The vorticity at which a superconducting ring nucleates in a non-uniform field

The linearized Ginzburg–Landau operator H = (−i∇ − A)² acts on the continuum ring 1/3 < r < 1, with ψ = 0 at r = 1/3 and ∂ψ/∂r = −½ψ at r = 1. The field is B = 4r², in the hole too, so A_φ = r³. Which angular factor e^(imφ) has the lowest level E, and what is E?

Bounds are rounded outwards (lower ones down, upper ones up). Gaps come from the printed numbers.

The enclosed flux is Φ = r⁴ quanta, and sector m has the potential (m − Φ)²/r². Since 1/81 ≤ Φ ≤ 1, any m < 0 or m > 1 has a higher potential everywhere than the nearer of those two, and can't be lowest. Put r = 1/3 + (2/3)x and call the radial function f(x). For f > 0 obeying the boundary conditions, a sector's lowest level lies within the range of Hf/f (Barta). When its numerator and denominator are expanded in x^j(1 − x)^(n − j), with n the larger degree, Hf/f is a weighted mean of the ratios of their coefficients. Numerical solutions suggest separating the sectors at 5.7.

m = 0: Hf = [−(6561 + 13122x)f″ − 13122f′ + (4 + 56x + 336x² + 1120x³ + 2240x⁴ + 2688x⁵ + 1792x⁶ + 512x⁷)f]/(2916 + 5832x), with f′(1) = −(1/3)f(1).
  f = x(17 − 17x + 16x² − 25x³ + 28x⁴ − 19x⁵ + 7x⁶ − x⁷), f′ = 17 − 34x + 48x² − 100x³ + 140x⁴ − 114x⁵ + 49x⁶ − 8x⁷,
  Hf/f = (131254 + 39808x + 789732x² − 2715753x³ + 3534821x⁴ − 2057401x⁵ + 420394x⁶ − 4694x⁷ − 1748x⁸ + 1800x⁹ + 432x¹⁰ − 1568x¹¹ + 64x¹² + 896x¹³ − 256x¹⁴)/(24786 + 24786x − 26244x² + 10206x³ − 32076x⁴ + 53946x⁵ − 45198x⁶ + 18954x⁷ − 2916x⁸).
The ratios are 131254/24786 ≈ 5.30, 1877364/371790 ≈ 5.05, 13251350/2551500 ≈ 5.19, 57642511/10650690 ≈ 5.41, 168554192/30247668 ≈ 5.57, 348898662/61864398 ≈ 5.64, 529177483/94022046 ≈ 5.63, 601514052/107931366 ≈ 5.57, 518727924/94090572 ≈ 5.51, 339770430/62014572 ≈ 5.48, 166893210/30427002 ≈ 5.49, 59521149/10777536 ≈ 5.52, 14467734/2605446 ≈ 5.55, 2117016/384912 ≈ 5.50, 137781/26244 ≈ 5.25, all below 5.7.

m = 1: Hf = [−(6561 + 26244x + 26244x²)f″ − (13122 + 26244x)f′ + (25600 − 5120x − 15104x² − 18944x³ − 5888x⁴ + 7168x⁵ + 7168x⁶ + 4096x⁷ + 1024x⁸)f]/(2916 + 11664x + 11664x²).
  f = x(38 − 38x + 58x² − 125x³ + 196x⁴ − 222x⁵ + 166x⁶ − 71x⁷ + 13x⁸), f′ = 38 − 76x + 174x² − 500x³ + 980x⁴ − 1332x⁵ + 1162x⁶ − 568x⁷ + 117x⁸,
  Hf/f = (342058 + 623544x + 3806960x² − 11597330x³ + 11601174x⁴ + 16103154x⁵ − 51679000x⁶ + 45580315x⁷ − 13495674x⁸ − 62080x⁹ − 233856x¹⁰ + 222592x¹¹ − 52096x¹² + 18432x¹³ − 13824x¹⁴ − 9728x¹⁵ + 6656x¹⁶)/(55404 + 166212x + 84564x² − 65610x³ − 104976x⁴ + 90396x⁵ + 90396x⁶ − 430110x⁷ + 572994x⁸ − 338256x⁹ + 75816x¹⁰).
The ratios are 342058/55404 ≈ 6.17, 6096472/1052676 ≈ 5.79, 54207080/9226224 ≈ 5.88, 298724710/49596786 ≈ 6.02, 1113527324/183199158 ≈ 6.08, 2981705846/493378452 ≈ 6.04, 5996766854/1002850308 ≈ 5.98, 9330146275/1570449708 ≈ 5.94, 11392102971/1915851366 ≈ 5.95, 10923672096/1827331812 ≈ 5.98, 8148071880/1358296128 ≈ 6.00, 4651938864/778643442 ≈ 5.97, 1990193814/337516794 ≈ 5.90, 620135514/106973460 ≈ 5.80, 134312418/23383404 ≈ 5.74, 18259263/3149280 ≈ 5.80, 1161297/196830 ≈ 5.90, all above 5.7.

So the ground state has m = 0. Polynomials fitted to flatten Hf/f about the numerical energies, checked exactly, for it and for m = 1, which lies about 0.408 higher:
degree | E ≥ | E ≤ | m = 1 level ≥ | ≤ | E's gap/splitting | seconds
3 | 3 | 14 | 2 | 23 | 27 | 0.007
4 | 3.9 | 9.7 | 2 | 14 | 14 | 0.01
6 | 5.17 | 5.86 | 5.1 | 6.9 | 1.7 | 0.02
8 | 5.455 | 5.521 | 5.79 | 6.01 | 0.16 | 0.02
11 | 5.4859 | 5.4877 | 5.8910 | 5.8979 | 0.0044 | 0.04
15 | 5.486744 | 5.486756 | 5.894346 | 5.894408 | 2.9e-5 | 0.05
20 | 5.486749900 | 5.486749922 | 5.89437642 | 5.89437658 | 5.4e-8 | 0.07

The candidate sectors' lowest levels are about 5.4867 (m = 0) and 5.8944 (m = 1).

The lowest sector as B is scaled:
factor | m | lower | upper
0.3 | 0 | 5.1495 | 5.1496
0.55 | 0 | 5.2284 | 5.2286
0.85 | 0 | 5.3841 | 5.3843
1 | 0 | 5.4867 | 5.4868
1.1 | 0 | 5.5642 | 5.5643